9 to 107 fermions held together by gravity

N identical fermions move in the three-dimensional continuum at zero total momentum, with H = Σpᵢ²/2m + Σv(rᵢⱼ) over all pairs and v(r) = −1/r. Units are ħ = m = 1. They have four spin states. Bound the bottom E of the spectrum when these hold 3 + 2 + 2 + 2, 5 + 4 + 3 + 3, 7 + 7 + 4 + 2 or 35 + 29 + 28 + 15 particles.

Bounds are rounded outwards (lower ones down, upper ones up), with each boson energy in the summary rounded up. Gaps come from the printed numbers.

Pairs. At zero total momentum H is the sum over pairs of ap² + v with a = 2/N (Hall–Post), so an even pair is above that operator's lowest even level, and an odd pair above its lowest odd one (0 if there is none). Even pairs outnumber odd ones by at most Σ(column − row) over the Young diagram whose columns are the spin populations.
Stars. H is also half the sum, over each choice of a central particle, of the others moving independently around it in ap² + v with a = 1/(N − 1) (Lévy-Leblond). They must fill its levels by Pauli's rule. Let Fₙ be the sum of the lowest n states; labels such as 1p count the levels within a partial wave. A spin state with n particles then contributes [(N − n)Fₙ + nFₙ₋₁]/2.
Upper bounds come from determinants of oscillator orbitals, the lowest being exp(−r²/2s), filled in the order x, y, z, xx, xy, xz, yy, …. With Q quanta, their internal kinetic energy is (Q + (3/2)(N − 1))/2s, and their potential energy is a sum of Talmi integrals Iₖ, the means of v in the densities r²ᵏ exp(−r²/2s). As v is concave in r², any tangent α + λr² lies above it, and that solvable problem bounds E from the same side (envelope theory).

N = 3 + 2 + 2 + 2. At a = 2/9 the even and odd levels are −9/8 and −9/32. The diagram gives 6, so at least 15 of the 36 pairs are odd, and E ≥ 21 × (−9/8) + 15 × (−9/32) ≥ −27.85. At a = 1/8 the lowest states are at or above −2 (1s) and −1/2 (2s, 1p ×3), so E ≥ 3 F₃ + 12 F₂ + 3 F₁ = 3 × (−3) + 12 × (−5/2) + 3 × (−2) ≥ −45.00. The determinant has Q = 5 and ⟨H⟩ = 8.5/s + (75/4)I₀ + 12I₁ + (21/4)I₂. At s = 0.52, I₀, I₁, … ≈ −1.106467, −0.7376445, −0.5901156, so ⟨H⟩ ≈ 16.3462 − 32.6961 and E ≤ −16.34. The tangent at r = 2.01 has α ≈ −0.74627 and λ ≈ 0.061572, so E ≤ 36α + 17√(18λ) ≤ −8.96.

N = 5 + 4 + 3 + 3. At a = 2/15 the even and odd levels are −15/8 and −15/32. The diagram gives −3, so at least 54 of the 105 pairs are odd, and E ≥ 51 × (−15/8) + 54 × (−15/32) ≥ −121.0. At a = 1/14 the lowest states are at or above −7/2 (1s) and −7/8 (2s, 1p ×3), so E ≥ 5 F₅ + 8 F₄ + 14 F₃ + 3 F₂ = 5 × (−7) + 8 × (−49/8) + 14 × (−21/4) + 3 × (−35/8) ≥ −170.7. The determinant has Q = 12 and ⟨H⟩ = 16.5/s + (639/16)I₀ + (741/16)I₁ + (201/16)I₂ + (99/16)I₃. At s = 0.265, I₀, I₁, … ≈ −1.550, −1.033, −0.8266, −0.7085, so ⟨H⟩ ≈ 62.3 − 124.5 and E ≤ −62.2. The tangent at r = 1.48 has α ≈ −1.014 and λ ≈ 0.1542, so E ≤ 105α + 33√(30λ) ≤ −35.4.

N = 7 + 7 + 4 + 2. At a = 1/10 the even and odd levels are −5/2 and −5/8. The diagram gives −28, so at least 109 of the 190 pairs are odd, and E ≥ 81 × (−5/2) + 109 × (−5/8) ≥ −270.7. At a = 1/19 the lowest states are at or above −19/4 (1s), −19/16 (2s, 1p ×3) and −19/36 (3s, 2p ×3), so E ≥ 13 F₇ + 7 F₆ + 8 F₄ + 2 F₃ + 9 F₂ + F₁ = 13 × (−95/9) + 7 × (−361/36) + 8 × (−133/16) + 2 × (−57/8) + 9 × (−95/16) + 1 × (−19/4) ≥ −346.4. The determinant has Q = 22 and ⟨H⟩ = 25.25/s + (3641/64)I₀ + (1381/16)I₁ + (375/32)I₂ + (481/16)I₃ + (321/64)I₄. At s = 0.215, I₀, I₁, … ≈ −1.721, −1.147, −0.9177, −0.7866, −0.6992, so ⟨H⟩ ≈ 117.44 − 234.82 and E ≤ −117.3. The tangent at r = 1.41 has α ≈ −1.064 and λ ≈ 0.1784, so E ≤ 190α + 50.5√(40λ) ≤ −67.2.

N = 35 + 29 + 28 + 15. At a = 2/107 the even and odd levels are −107/8 and −107/32. The diagram gives −1354, so on average at least 3512.5 of the 5671 pairs are odd, and E ≥ 2158.5 × (−107/8) + 3512.5 × (−107/32) ≥ −40615. At a = 1/106 the lowest states are at or above −53/2 (1s), −53/8 (2s, 1p ×3), −53/18 (3s, 2p ×3, 1d ×5), −53/32 (4s, 3p ×3, 2d ×5, 1f ×7) and −53/50 (5s, 4p ×3, 3d ×5), so E ≥ 36 F₃₅ + 17.5 F₃₄ + 39 F₂₉ + 54 F₂₈ + 14 F₂₇ + 46 F₁₅ + 7.5 F₁₄ = 36 × (−1113/10) + 17.5 × (−2756/25) + 39 × (−3339/32) + 54 × (−1643/16) + 14 × (−3233/32) + 46 × (−2597/32) + 7.5 × (−159/2) ≥ −21295. The determinant has Q = 293 and ⟨H⟩ ≈ 226/s − 2559.4/√s. At s = 0.0312, ⟨H⟩ ≈ 7244 − 14490 and E ≤ −7246. The tangent at r = 0.68 has α ≈ −2.2059 and λ ≈ 1.5902, so E ≤ 5671α + 452√(214λ) ≤ −4171.

Summary. The first bound puts every pair in the even level. The gap is between the best lower bound and the upper one, relative to the size of the lower bound.
N | no Pauli rule | parity | stars | upper bound | gap
3 + 2 + 2 + 2 | −40.50 | −27.85 | −45.00 | −16.34 | 41% (parity)
5 + 4 + 3 + 3 | −196.9 | −121.0 | −170.7 | −62.2 | 49% (parity)
7 + 7 + 4 + 2 | −475.0 | −270.7 | −346.4 | −117.3 | 57% (parity)
35 + 29 + 28 + 15 | −75850 | −40615 | −21295 | −7246 | 66% (stars)
Subtracting the energy of a Gaussian state of as many bosons proves that antisymmetry costs at least −27.85 + 34.37 = 6.52 for N = 9, −121.0 + 167.1 = 46.1 for N = 15, −270.7 + 403.1 = 132.4 for N = 20 and −21295 + 64382 = 43087 for N = 107.